Band bottom of a rectangular array of quantum dots with plane group p2mm

A particle in the infinite continuum has H = −∇²/(4π²) + V. The cell is spanned by perpendicular vectors of lengths 1 and 1.5. With centres in fractional coordinates, V = −1.5 in discs of radius 0.2 centred at (1/4, 0) and (3/4, 0); V = −0.8 in discs of radius 0.14 centred at (0, 0.35) and (0, 0.65); and V = 0 elsewhere. Bound its least energy E₀.

Bounds are rounded outwards (lower ones down, upper ones up), and each term in a sum's upper bound is rounded up. Percentage widths come from the printed numbers.

The discs fill f = 2×π×0.2²/1.5 ≈ 0.16755 and 2×π×0.14²/1.5 ≈ 0.08210 of the cell. So ⟨V⟩ ≈ −0.31701, its variance is σ² ≈ 0.3290, and −1.5 ≤ E₀ ≤ −0.317. Wave vectors are listed in the reciprocal basis, so exp(2πi G·r) is periodic for integers G = (h, j), and |G|² = h² + (4/9)j². The ground state is periodic, and every wave but the constant has kinetic energy t = |G|² ≥ 4/9. Temple's bound fails, since 4/9 − 1.5 doesn't exceed ⟨V⟩. Capping all those t at 4/9 lowers H to 4/9 + V minus 4/9 times the projector on the constant. So E is a lower bound if 4/9 + V − E is positive, with harmonic mean at least 4/9. At E = −1.156 that mean is 1/(0.16755/(4/9 − 0.344) + 0.0821/(4/9 + 0.356) + 0.75035/(4/9 + 1.156)) ≈ 0.4465.

The Fourier coefficients are V(G) = Σ V f F S, where F = 2J₁(x)/x at x = 2π|G| × radius, and S is the mean of exp(−2πi G·r) over the centres. Let w sum |V(G)|² over a set of equivalent G, so that by Parseval the w total σ². Off the constant, H ≥ t − 1.5, so by the Schur complement any E below −19/18 with Σ w/(t − 1.5 − E) ≤ ⟨V⟩ − E is a lower bound. Try E = −1.156, with F and w calculated from unrounded values:

G | count | t | x | F | S | w | w/(t − 0.344) ≤
(0, 1) | 2 | 4/9 | 0.84, 0.59 | 0.915, 0.958 | 1, −0.588 | 0.07445 | 0.7413
(1, 0) | 2 | 1 | 1.26, 0.88 | 0.815, 0.906 | 0, 1 | 0.00709 | 0.0109
(1, 1) | 4 | 13/9 | 1.51, 1.06 | 0.741, 0.867 | 0, −0.588 | 0.00448 | 0.0041
(0, 2) | 2 | 16/9 | 1.68, 1.17 | 0.688, 0.838 | 1, −0.309 | 0.04859 | 0.0339
(1, 2) | 4 | 25/9 | 2.09, 1.47 | 0.543, 0.754 | 0, −0.309 | 0.000938 | 0.0004
(2, 0) | 2 | 4 | 2.51, 1.76 | 0.393, 0.660 | −1, 1 | 0.00614 | 0.0017
(0, 3) | 2 | 4 | 2.51, 1.76 | 0.393, 0.660 | 1, 0.951 | 0.03919 | 0.0108
(2, 1) | 4 | 40/9 | 2.65, 1.85 | 0.345, 0.627 | −1, −0.588 | 0.04919 | 0.0120

The remaining 0.0989, or 30% of σ², has t ≥ 5 and adds at most 0.0213. The total, 0.8364, is under ⟨V⟩ − E ≥ 0.8389, so E₀ ≥ −1.156, the same as −1.156.

Now keep all waves below t = Λ, and write [g] for a function's matrix in them. Schur's bound subtracts ([V²] − [V]²)/(Λ − 1.5 − E) from [V]. Capping the kinetic energy at Λ replaces [V] by [1/(Λ + V − E)]⁻¹ − Λ + E, since a positive g is at least [1/g]⁻¹. Either way, E is a lower bound if t plus that matrix has no eigenvalue below E.

waves | Λ | Ritz (upper) | Schur | capped | width/(⟨V⟩ − E₀) | time
1 | 4/9 | −0.31 | −1.37 | −1.16 | 285% | 7 ms
9 | 16/9 | −0.48 | −0.92 | −0.78 | 101% | 6 ms
27 | 52/9 | −0.599 | −0.646 | −0.638 | 13% | 7 ms
65 | 136/9 | −0.6111 | −0.6212 | −0.6208 | 3.3% | 22 ms
199 | 388/9 | −0.6149 | −0.6166 | −0.6166 | 0.57% | 95 ms
599 | 128 | −0.61538 | −0.61571 | −0.61571 | 0.11% | 1.2 s

So −0.61571 ≤ E₀ ≤ −0.61538. The table's percentages take ⟨V⟩ − E₀ as 0.29837. From 65 waves on, the width falls about as Λ^−1.6. The Ritz state has kinetic energy 0.27, and 58% and 1.4% of its weight in the two sets of discs, which fill 17% and 8.2%.

Second-order perturbation theory has Σw/t ≈ 0.1675 + 0.0071 + 0.0031 + 0.0273 + 0.0003 + 0.0015 + 0.0098 + 0.0111, plus at most 0.0198. Its energy, in [−0.565, −0.544], is provably too high.

At other strengths:

V scaled by | ⟨V⟩ | capped, one wave | E₀ from 199 waves
−1 | 0.317 | 0.085 | [0.1811, 0.1815]
0.25 | −0.079 | −0.148 | [−0.0961, −0.0959]
1 | −0.317 | −1.156 | [−0.6166, −0.6149]
4 | −1.268 | −5.636 | [−4.141, −4.123]